The saturation field of a Heisenberg magnet on an infinite stub chain

Site i has spin sᵢ and spin vector Sᵢ (ħ = 1). H is the sum of h over all shifts of the site numbers by multiples of 3. When −BΣᵢ Sᵢᶻ is added, the fully polarized state is a ground state exactly when B ≥ B*. Enclose B* for
  (a) h = 3S₁·S₂ + 3S₁·S₃ + 2S₃·S₄, with spin 5/2 on sites 1 and 2; 1/2 on site 3
  (b) h = 2S₁·S₂ + 3S₁·S₃ + 2S₃·S₄, with all spins 3/2
  (c) h = 4S₁·S₂ + 2S₁·S₃ + S₃·S₄, with all spins 1
  (d) h = 2S₁·S₂ + 3S₁·S₃ + 4S₃·S₄, with all spins 1/2

Bounds are rounded outwards (lower ones down, upper ones up). Percentages come from the rounded numbers as printed.

(a) Put nᵢ = sᵢ − Sᵢᶻ ≥ 0 and let J be the couplings. Counted from the polarized state, the energy is Σ Jnᵢnⱼ + Σ (B − Σⱼ Jsⱼ)nᵢ plus the transverse exchange. With |A|² = A†A, that exchange is the cross part of W/2, where
  W = (7/26)|S₁⁺ + 2S₂⁺|² + (16/39)|2S₁⁺ + 3S₂⁺|² + |S₁⁺ + 3S₃⁺|² + (15/26)|2S₃⁺ + S₄⁺|² + (11/39)|3S₃⁺ + S₄⁺|² + translates.
The rest of W is Σ κᵢSᵢ⁻Sᵢ⁺, and Sᵢ⁻Sᵢ⁺ = nᵢ(2sᵢ + 1 − nᵢ) ≤ 2sᵢnᵢ. Both W and Σ Jnᵢnⱼ are nonnegative and can be dropped. So no number of flips lowers the energy once B ≥ Σⱼ Jsⱼ + κᵢsᵢ at every site:
site | Σⱼ Jsⱼ | κᵢ | field
1 | 10 | 7/26 + 64/39 + 1 + 15/26 + 11/39 = 49/13 | 505/26
2 | 15/2 | 14/13 + 48/13 = 62/13 | 505/26
3 | 25/2 | 9 + 30/13 + 33/13 = 180/13 | 505/26
So B* ≤ 505/26.

One magnon, made by Σ uᵢSᵢ⁻, lowers the energy if B < Σ Jsᵢsⱼ(uᵢ − uⱼ)²/Σ sᵢuᵢ². With u = (−3, 2, 5) in every cell,
  B* ≥ [(75/4)·5² + (25/4)·8²]/[(5/2)·3² + (5/2)·2² + (1/2)·5²] = 695/36 ≥ 19.3055.

Hence 19.3055 ≤ B* ≤ 19.4231, a gap of 0.61% of the lower bound.

(b) Now
  W = (1/2)|S₁⁺ + 4S₂⁺|² + (5/7)|S₁⁺ + S₃⁺|² + (4/21)|3S₁⁺ + 4S₃⁺|² + (1/6)|4S₃⁺ + 3S₄⁺|² + translates.
It is enough that B reach these fields:
site | Σⱼ Jsⱼ | κᵢ | field
1 | 21/2 | 1/2 + 5/7 + 12/7 + 3/2 = 31/7 | 120/7
2 | 3 | 8 | 15
3 | 15/2 | 5/7 + 64/21 + 8/3 = 45/7 | 120/7
So B* ≤ 120/7.

With u = (5, −1, −4) in every cell,
  B* ≥ [(9/2)·6² + (45/4)·9²]/[(3/2)·5² + (3/2)·1² + (3/2)·4²] = 477/28 ≥ 17.0357.

Hence 17.0357 ≤ B* ≤ 17.1429, a gap of 0.63% of the lower bound.

(c) Now
  W = (2/3)|S₁⁺ + 2S₂⁺|² + (4/9)|2S₁⁺ + 3S₂⁺|² + (1/6)|S₁⁺ + 2S₃⁺|² + (5/9)|S₁⁺ + 3S₃⁺|² + (1/2)|2S₃⁺ + S₄⁺|² + translates.
It is enough that B reach these fields:
site | Σⱼ Jsⱼ | κᵢ | field
1 | 7 | 2/3 + 16/9 + 1/6 + 5/9 + 1/2 = 11/3 | 32/3
2 | 4 | 8/3 + 4 = 20/3 | 32/3
3 | 3 | 2/3 + 5 + 2 = 23/3 | 32/3
So B* ≤ 32/3.

With u = (5, −3, −2) in every cell,
  B* ≥ [4·8² + 3·7²]/[5² + 3² + 2²] = 403/38 ≥ 10.6052.

Hence 10.6052 ≤ B* ≤ 10.6667, a gap of 0.58% of the lower bound.

(d) Now
  W = (1/2)|S₁⁺ + 4S₂⁺|² + (1/4)|3S₁⁺ + 4S₃⁺|² + (19/7)|S₃⁺ + S₄⁺|² + (3/28)|4S₃⁺ + 3S₄⁺|² + translates.
It is enough that B reach these fields:
site | Σⱼ Jsⱼ | κᵢ | field
1 | 9/2 | 1/2 + 9/4 + 19/7 + 27/28 = 45/7 | 54/7
2 | 1 | 8 | 5
3 | 7/2 | 4 + 19/7 + 12/7 = 59/7 | 54/7
So B* ≤ 54/7.

With u = (6, −1, −5) in every cell,
  B* ≥ [(1/2)·7² + (7/4)·11²]/[(1/2)·6² + (1/2)·1² + (1/2)·5²] = 945/124 ≥ 7.6209.

Hence 7.6209 ≤ B* ≤ 7.7143, a gap of 1.2% of the lower bound.